Bottom of the lowest band, from local energies, in a tetragonal lattice with space group P4̄c2

A particle in the infinite continuum has H = −∇² + V, where

V = −0.3 C₁ − 0.8 C₂ + 0.4 C₃
C₁ = cos x + cos y
C₂ = sin x sin y sin z
C₃ = cos x sin 2z − cos y sin 2z

The coordinates are the phases bᵢ·r of the cell's reciprocal basis, so ∇² = ∂x² + ∂y² + 0.75∂z², with energies in units of ħ²b₁²/2m. Reciprocal vectors G = (h, j, l) have integer entries, and |G|² = h² + j² + 0.75l². Bound the least energy E₀, which is measured from V's mean.

Bounds are rounded outwards (lower ones down, upper ones up). Percentages come from the printed numbers.

Term by term V ≥ −(0.3×2 + 0.8×1 + 0.4×2) = −2.2, and subdividing the cell proves V ≥ v = −0.95. To improve on E₀ ≥ −0.95, write H = (∇ + ∇S)†·(∇ + ∇S) + ε, with S real and periodic. Here ε = V + ∇²S − |∇S|² is the local energy of exp(−S). The first term is nonnegative and annihilates exp(−S), so min ε ≤ E₀ ≤ max ε (Barta).

Build S from C₁, C₂ and C₃. Each symmetrized wave C below has −∇²C = tC, so its coefficient in ∇Cᵢ·∇Cⱼ is that in CᵢCⱼ times (tᵢ + tⱼ − t)/2.

wave | t | size at most
C₁ | 1 | 2
C₂ | 2.75 | 1
C₃ | 4 | 2
C₄ = cos x cos y | 2 | 1
C₅ = cos 2z | 3 | 1
C₆ = cos 2x + cos 2y | 4 | 2
C₇ = sin 2x sin y cos z − sin x sin 2y cos z | 5.75 | 2
C₈ = sin 2x sin y sin z + sin x sin 2y sin z | 5.75 | 2
C₉ = cos 2x cos 2z + cos 2y cos 2z | 7 | 2
C₁₀ = cos 2x sin 2z − cos 2y sin 2z | 7 | 2
C₁₁ = cos 2x cos 2y | 8 | 1
C₁₂ = cos 2x cos 2y cos 2z | 11 | 1
C₁₃ = sin 2x sin y cos 3z − sin x sin 2y cos 3z | 11.75 | 2
C₁₄ = cos 4z | 12 | 1
C₁₅ = cos x cos y cos 4z | 14 | 1
C₁₆ = cos 2x cos 4z + cos 2y cos 4z | 16 | 2

C₁² = 1 + 2 C₄ + (1/2) C₆, so |∇C₁|² = 1 − (1/2) C₆
C₁C₂ = (1/2) C₈, so ∇C₁·∇C₂ = −(1/2) C₈
C₁C₃ = (1/2) C₁₀, so ∇C₁·∇C₃ = −(1/2) C₁₀
C₂² = 1/8 − (1/8) C₅ − (1/8) C₆ + (1/8) C₉ + (1/8) C₁₁ − (1/8) C₁₂, so |∇C₂|² = 11/32 − (5/32) C₅ − (3/32) C₆ − (3/32) C₉ − (5/32) C₁₁ + (11/32) C₁₂
C₂C₃ = (1/4) C₇ − (1/4) C₁₃, so ∇C₂·∇C₃ = (1/8) C₇ + (5/8) C₁₃
C₃² = 1/2 − C₄ + (1/4) C₆ − (1/2) C₁₄ + C₁₅ − (1/4) C₁₆, so |∇C₃|² = 2 − 3 C₄ + (1/2) C₆ + C₁₄ − 3 C₁₅ + C₁₆

For S = s₁C₁ + s₂C₂ + s₃C₃, ε has mean −s₁² − 0.34375 s₂² − 2 s₃², and its terms include C₁ times −0.3 − s₁, C₂ times −0.8 − 2.75 s₂ and C₃ times 0.4 − 4 s₃.

The coefficients −0.3, −16/55 and 0.1 would make ∇²S cancel V. Tuned for a term-by-term estimate, S = −0.3 C₁ − 0.29 C₂ + 0.1 C₃ gives
ε = −0.138909375 − 0.0025 C₂ + 0.03 C₄ + 0.013140625 C₅ + 0.047884375 C₆ + 0.00725 C₇ + 0.087 C₈ + 0.007884375 C₉ − 0.03 C₁₀ + 0.013140625 C₁₁ − 0.028909375 C₁₂ + 0.03625 C₁₃ − 0.01 C₁₄ + 0.03 C₁₅ − 0.01 C₁₆.
The waves add up to at most 0.5803 in size, so E₀ ≥ −0.720.

Tuned for the true minimum, S = −0.22 C₁ − 0.25 C₂ + 0.089 C₃ gives
ε = −0.085726375 − 0.08 C₁ − 0.1125 C₂ + 0.044 C₃ + 0.023763 C₄ + 0.009765625 C₅ + 0.026098875 C₆ + 0.0055625 C₇ + 0.055 C₈ + 0.005859375 C₉ − 0.01958 C₁₀ + 0.009765625 C₁₁ − 0.021484375 C₁₂ + 0.0278125 C₁₃ − 0.007921 C₁₄ + 0.023763 C₁₅ − 0.007921 C₁₆.
At (0, π/2, π/2), ε ≈ −0.215, and subdivision proves −0.221 ≤ ε ≤ 0.17 everywhere.

Since min ε is concave in S, it can be maximized numerically, and then proved by subdivision. The listed waves join S in order of their terms' sizes in the last ε above. The shortfall is measured from the upper end of −0.13040 ≤ E₀ ≤ −0.13039, which Ritz's method and a Schur complement give in 519 fully symmetric functions (the ground state is positive, so it has that symmetry).

waves in S | rounded coefficients of C₁, C₂, C₃ | E₀ ≥ | relative shortfall | time
C₁, C₂ and C₃ | −0.22, −0.25, 0.090 | −0.221 | 69% | 0.2 s
+ C₈, C₁₃ | −0.26, −0.28, 0.089 | −0.201 | 54% | 0.3 s
+ C₄, C₆, C₁₀ | −0.27, −0.28, 0.094 | −0.185 | 42% | 0.7 s
+ C₅, C₇, C₉, C₁₁, C₁₂, C₁₄, C₁₅, C₁₆ | −0.27, −0.28, 0.097 | −0.146 | 12% | 0.6 s
+ 16 more from the previous row's ε | −0.28, −0.29, 0.098 | −0.1353 | 3.8% | 0.9 s

Second-order perturbation theory gives −0.3²×1/1 − 0.8²×(1/8)/2.75 − 0.4²×(1/2)/4 ≈ −0.1391, which is provably too low, by about 6.7% of |E₀|.

Scale V by λ, and compare the first row's bound and relative shortfall with those of the Schur complement on the 8 functions of least t, which lowers λV among the rest to a floor proved afresh for each λ. Barta's bounds use the unrounded coefficients.

λ | E₀ at most | floor of λV | rounded coefficients in S | Barta | Schur
0.25 | −0.00865423 | −0.238 | −0.072, −0.071, 0.025 | −0.01798 (108%) | −0.00865452 (0.0034%)
1 | −0.13039 | −0.95 | −0.22, −0.25, 0.090 | −0.221 (69%) | −0.13066 (0.21%)
4 | −1.37 | −3.8 | −0.50, −0.72, 0.26 | −1.78 (30%) | −1.48 (8.0%)
16 | −9.04 | −15.2 | −0.95, −1.7, 0.64 | −10.38 (15%) | −13.41 (48%)

Barta's bound is the higher only at λ = 16.